Heat-bath dynamics of the paths of a 3-state Markov chain

A doubly infinite sequence of the letters a, b, c is a stationary Markov chain, whose transition matrix is [[3,2,1], [2,3,1], [2,2,2]]/6. At rate 1 each site is redrawn given all the others. Bound the generator's gap Δ in equilibrium.

All bounds are rounded outwards (lower ones down, upper ones up). The percentage width comes from the printed bounds, as does the percentage after “at least”, which is rounded down.

Minus the generator is H = Σhᵢ, with projectors hᵢ = 1 − (conditional average over site i). In each context, with a dot for that site, the odds of a:b:c are
9:4:2 in a·a
3:3:1 in a·b b·a
3:2:2 in a·c c·a
4:9:2 in b·b
2:3:2 in b·c c·b
1:1:2 in c·c

Path coupling gives Δ ≥ κ if a one-site difference between two copies always heals faster, by κ, than it spreads. The difference heals at rate 1, and spreads at the total variation by which it shifts a neighbour's law. When the site beyond is a, b, c, that is:
difference | either side | worst total
a/b | 6/35, 6/35, 1/7 | 12/35
a/c | 6/35, 1/7, 3/14 | 3/7
b/c | 1/7, 6/35, 3/14 | 3/7
So κ = 1 − 3/7 = 4/7.

On 2 free sites (in parentheses) between fixed ones, the slowest blocks of H are
a(aa,ab,ac,ba,bb,bc,ca,cb,cc)c (and 3 more with this spectrum): [[408,−120,−120,−112,0,0,−56,0,0], [−180,540,−120,0,−180,0,0,−60,0], [−180,−120,540,0,0,−120,0,0,−120], [−252,0,0,608,−180,−120,−56,0,0], [0,−180,0,−120,480,−120,0,−60,0], [0,0,−180,−120,−180,600,0,0,−120], [−252,0,0,−112,0,0,679,−105,−210], [0,−180,0,0,−180,0,−105,675,−210], [0,0,−180,0,0,−120,−105,−105,510]]/420, eigenvalues 0, 0.821, 0.847, 1.15, 1.18, …
c(aa,ab,ac,ba,bb,bc,ca,cb,cc)c: [[32,−8,−8,−8,0,0,−8,0,0], [−12,40,−8,0,−12,0,0,−8,0], [−12,−8,41,0,0,−7,0,0,−14], [−12,0,0,40,−12,−8,−8,0,0], [0,−8,0,−8,32,−8,0,−8,0], [0,0,−7,−8,−12,41,0,0,−14], [−12,0,0,−8,0,0,41,−7,−14], [0,−8,0,0,−12,0,−7,41,−14], [0,0,−7,0,0,−7,−7,−7,28]]/28, eigenvalues 0, 11/14, 6/7, 8/7, 17/14, …

A short certificate, checked exactly, is M = {h₁,h₂} + ΣᵢΣ_P aᵢ(P) Pᵢ ≥ 0, where h = ΣP, with one projector P for each context:
context | a₁, a₂ | 1 − Σa
a·a, a·b, b·a, b·b, c·a, c·c | 0.2, 0.17 | 0.63
a·c, b·c | 0.1, 0.27 | 0.63
c·b | 0.25, 0.12 | 0.63
The anticommutators have total weight 1 at distance 1, as in H², and farther terms commute and have products ≥ 0. So the translates of M add up to at most H² − 0.63H, and Δ ≥ 0.63.

The transfer matrix on a, b, c is [[3,2,1], [2,3,1], [2,2,2]]/6. From (6x − 1)²(x − 1) = 0 its top eigenvalue is 1, with left vector (2, 2, 1) and right (1, 1, 1). So P(aa) = 1/5, P(ab) = 2/15, P(ac) = 1/15, P(ba) = 2/15, P(bb) = 1/5, P(bc) = 1/15, P(ca) = 1/15, P(cb) = 1/15, P(cc) = 1/15.

Upper bounds. A test function Σₓe^(ikx)uₓ gives Δ ≤ f/S, its Dirichlet form over its variance, per site. Below, [w] is 1 where the string w occurs and 0 elsewhere. For u = [c] at k = 0, f sums probability × rate × |change|² over one direction of each move that contributes: a(c→a)a 1/45 × 3/5 × 1; a(c→a)b 1/45 × 3/7 × 1; a(c→a)c 1/45 × 3/7 × 1; a(c→b)a 1/45 × 4/15 × 1; a(c→b)b 1/45 × 3/7 × 1; a(c→b)c 1/45 × 2/7 × 1; b(c→a)a 1/45 × 3/7 × 1; b(c→a)b 1/45 × 4/15 × 1; b(c→a)c 1/45 × 2/7 × 1; b(c→b)a 1/45 × 3/7 × 1; b(c→b)b 1/45 × 3/5 × 1; b(c→b)c 1/45 × 3/7 × 1; c(c→a)a 1/45 × 3/7 × 1; c(c→a)b 1/45 × 2/7 × 1; c(c→a)c 1/45 × 1/4 × 1; c(c→b)a 1/45 × 2/7 × 1; c(c→b)b 1/45 × 3/7 × 1; c(c→b)c 1/45 × 1/4 × 1. S is the Fourier sum of the covariances at all distances. The best few distinct bounds from each length of string, with k the best multiple of π/2 or π/3 for each u:
u | mean | covariance at distance 0, 1, … | k | S | f | Δ ≤
[a] | 2/5 | 6/25, 1/25, 1/150 | 0 | 42/125 | 0.227 | 0.676
[c] | 1/5 | 4/25, 2/75, 1/225 | 0 | 28/125 | 1429/9450 | 0.676
[a] − [b] | 0 | 4/5, 2/15, 1/45 | 0 | 28/25 | 143/189 | 0.676
[a] − [c] | 1/5 | 14/25, 7/75, 7/450 | 0 | 98/125 | 0.5294 | 0.676
[aa] | 1/5 | 4/25, 3/50, 1/100 | 0 | 38/125 | 48/175 | 120/133
[cc] | 1/15 | 14/225, 4/225, 2/675 | 0 | 118/1125 | 34/315 | 425/413
[aaa] | 1/10 | 9/100, 1/25, 3/200 | 0 | 103/500 | 83/350 | 830/721
[ccc] | 1/45 | 44/2025, 14/2025, 4/2025 | 0 | 136/3375 | 323/5670 | 475/336
Optimizing u on 2, 3, 4, 5 sites (6, 18, 54, 162 parameters, 0.1 s) gives Δ ≤ 0.67502, 0.67446, 0.67442, 0.67442 at k = 0.

Lower bounds. Let εₘ be the least nonzero level of m consecutive terms with the worst fixed boundary. Terms more than 1 apart commute, so their products are ≥ 0, and ‖h‖ ≤ 1. Squaring the block and adding its translates, as Knabe did, then gives Δ ≥ (mεₘ − 1)/(m − 1). Gosset and Mozgunov's weights j(m + 1 − j) on the terms give (35/32)(ε₅ − 1/7) at m = 5. More flexibly, a semidefinite program makes Σᵢⱼhᵢhⱼ/(m − |i − j|) − γΣhᵢ/m + Y⊗1 − 1⊗Y ≥ 0 on the block, where Y acts on the excited states of m − 1 terms, within each class of strings that they connect. Over all translates Y cancels and only distant products are missing, so H² ≥ γH and Δ ≥ γ.
m | largest matrix | εₘ ≥ | that boundary | Knabe | Gosset–Mozgunov | unknowns in Y | γ | seconds
2 | 9 | 11/14 | c…c | 4/7 | 4/7 | 27 | 0.654 | 0.04
3 | 27 | 0.7282 | c…c | 0.5923 | 0.594 | 324 | 0.6720 | 0.1
4 | 81 | 0.7073 | c…c | 0.609 | 0.603 | 3159 | 0.67416 | 7
5 | 243 | 0.6973 | c…c | 0.621 | 0.606 | – | not run | 0.2

What mattered at m = 3. Each version of that inequality is limited by a worst block state (uncertified), whose products at distance 0, 1, … add up to about the best γ, in units of its energy. With Y = 0 it has 25, 50, 25% of its energy on successive terms, whereas Y forces equal shares.
version | % of its energy in the leading contexts | products by distance | γ
Y = 0 | c·c: 24, a·c: 15, b·c: 15, c·a: 15, the rest: 31 | 1.000, −0.408, 0.001 | 0.593
no products beyond distance 1 | c·c: 12, a·c: 12, b·c: 12, c·a: 12, the rest: 52 | 1.000, −0.342 | 0.657
full | a·a: 12.8, b·b: 12.8, a·b: 11.7, b·a: 11.7, the rest: 51.0 | 1.000, −0.330, 0.002 | 0.6720

So 0.67416 ≤ Δ ≤ 0.67442, a width of 0.039% of the upper bound. The level ε₅ exceeds Δ by at least 3.3%.